Counting the bound states of a Morse-like well

(a) A particle on the line has H = −d²/dx² + V with V = 9e^(−3x) + 4e^(−2x) − 4e^(−x) (ħ²/2m = 1). How many levels E₀ < E₁ < … lie below the continuum? Also enclose the highest of them.
(b) As in (a), with V = 9e^(−3x) + 4e^(−2x) − 6e^(−x).
(c) As in (a), with V = 9e^(−3x) + 4e^(−2x) − 16e^(−x).

Bounds are rounded outwards (lower ones down, upper ones up). Gaps and percentages come from the rounded numbers as printed.

(a) Put y = e^(−x) > 0, so that y′ = −y and V = 9y³ + 4y² − 4y. The continuum starts at 0, which is also the min–max value of any level that doesn't exist.

The Morse potential V₀ = 16y² − 12y has levels eₙ = −(1 − n)² for n < 1, and a continuum from 0. Since
  V − V₀ = 9y³ − 12y² + 8y = 9y(y − 2/3)² + 4y ≥ 0
min–max gives E₁ ≥ 0. So there is at most one level.

Take ψ = φ = y^(1/4) e^(−7y/2), so that ψ′/φ = 7y/2 − 1/4. Averaging over the normalized φ², ⟨yⁿ⁺¹⟩/⟨yⁿ⟩ = (2n + 1)/14, so ⟨y⟩ = 1/14, ⟨y²⟩ = 3/196 and ⟨y³⟩ = 15/2744. Then
  kinetic = ⟨49y²/4 − 7y/4 + 1/16⟩ = 3/16 − 1/8 + 1/16 = 1/8
  potential = ⟨9y³ + 4y² − 4y⟩ = 135/2744 + 3/49 − 2/7 = −481/2744
and E₀ ≤ 1/8 − 481/2744 = −69/1372 < −0.0502. That is below 0, so the count is exactly one.

For real W(x), integrating ‖ψ′ + Wψ‖² by parts gives H = A†A + U, with A = d/dx + W and U = V + W′ − W². As A†A ≥ 0, E₀ ≥ inf U, and a number lies under U if the difference can be written with no negative term. With W = by + a, U = 9y³ + (4 − b²)y² − (2ab + b + 4)y − a², and inf U is largest near a = 0.282 and b = −2.96. For W = 7/24 − 3y,
  W′ = 3y and W² = 9y² − 7y/4 + 49/576
  U = 9y³ − 5y² + 3y/4 − 49/576
  U + 49/576 = 9y³ − 5y² + 3y/4 = 9y(y − 5/18)² + y/18 ≥ 0
so E₀ ≥ −49/576 > −0.0851.

So −0.0851 ≤ E₀ ≤ −0.0502, a gap of 68% of its binding energy. Numerically (uncertified) E₀ ≈ −0.05166. On the same scale the lower bound misses it by 65%, and the upper by 2.8%.

(b) Put y = e^(−x) > 0, so that y′ = −y and V = 9y³ + 4y² − 6y.

The Morse potential V₀ = 16y² − 12y has levels eₙ = −(1 − n)² for n < 1, and a continuum from 0. Since
  V − V₀ = 9y³ − 12y² + 6y = 9y(y − 2/3)² + 2y ≥ 0
min–max gives E₁ ≥ 0. So there is at most one level.

Take ψ = φ = y^(3/5) e^(−18y/5), so that ψ′/φ = 18y/5 − 3/5. Averaging over the normalized φ², ⟨yⁿ⁺¹⟩/⟨yⁿ⟩ = (5n + 6)/36, so ⟨y⟩ = 1/6, ⟨y²⟩ = 11/216 and ⟨y³⟩ = 11/486. Then
  kinetic = ⟨324y²/25 − 108y/25 + 9/25⟩ = 33/50 − 18/25 + 9/25 = 3/10
  potential = ⟨9y³ + 4y² − 6y⟩ = 11/54 + 11/54 − 1 = −16/27
and E₀ ≤ 3/10 − 16/27 = −79/270 < −0.2925. That is below 0, so the count is exactly one.

With W = by + a, U = 9y³ + (4 − b²)y² − (2ab + b + 6)y − a², and inf U is largest near a = 0.607 and b = −3.20. For W = 3/5 − 16y/5,
  W′ = 16y/5 and W² = 256y²/25 − 96y/25 + 9/25
  U = 9y³ − 156y²/25 + 26y/25 − 9/25
  U + 19/50 = 9y³ − 156y²/25 + 26y/25 + 1/50 = 9y(y − 7/20)² + (3/50)(y − 25/48)² + 143/38400 ≥ 0
so E₀ ≥ −19/50 = −0.38.

So −0.3800 ≤ E₀ ≤ −0.2925, a gap of 30% of its binding energy. Numerically (uncertified) E₀ ≈ −0.29516. On the same scale the lower bound misses it by 29%, and the upper by 0.90%.

(c) Put y = e^(−x) > 0, so that y′ = −y and V = 9y³ + 4y² − 16y.

The Morse potential V₀ = 16y² − 20y has levels eₙ = −(2 − n)² for n < 2, and a continuum from 0. Since
  V − V₀ = 9y³ − 12y² + 4y = 9y(y − 2/3)² ≥ 0
min–max gives E₂ ≥ 0. So there are at most two levels.

Take φ = y e^(−9y/2) and the orthogonal χ = (y − 2/9)φ. Matrix elements are taken as (g, Hh) = ∫(g′h′ + Vgh). Averaging over the normalized φ², ⟨yⁿ⁺¹⟩/⟨yⁿ⟩ = (n + 2)/9, so ⟨y⟩ = 2/9, ⟨y²⟩ = 2/27, ⟨y³⟩ = 8/243, ⟨y⁴⟩ = 40/2187 and ⟨y⁵⟩ = 80/6561. Then
  (φ, Hφ) = ⟨9y³ + 97y²/4 − 25y + 1⟩ = 8/27 + 97/54 − 50/9 + 1 = −133/54
  (φ, Hχ) = ⟨9y⁴ + 89y³/4 − 314y²/9 + 68y/9 − 2/9⟩ = 40/243 + 178/243 − 628/243 + 136/81 − 2/9 = −56/243
  (χ, Hχ) = ⟨9y⁵ + 81y⁴/4 − 133y³/3 + 1483y²/81 − 172y/81 + 4/81⟩ = 80/729 + 10/27 − 1064/729 + 2966/2187 − 344/729 + 4/81 = −100/2187
  ‖χ‖² = ⟨y² − 4y/9 + 4/81⟩ = 2/27 − 8/81 + 4/81 = 2/81
The Ritz values solve (E + 133/54)(E + 50/27) = 1568/729, so E₀ ≤ −233/108 − √((11/36)² + 1568/729) < −3.655 and E₁ ≤ −233/108 + √((11/36)² + 1568/729) < −0.659. That is below 0, so the count is exactly two.

With the same comparison to V₀ = 16y² − 20y, min–max gives E₁ ≥ −1.

So −1.000 ≤ E₁ ≤ −0.659, a gap of 51% of its binding energy. Numerically (uncertified) E₁ ≈ −0.6729. On the same scale the lower bound misses it by 49%, and the upper by 2.1%.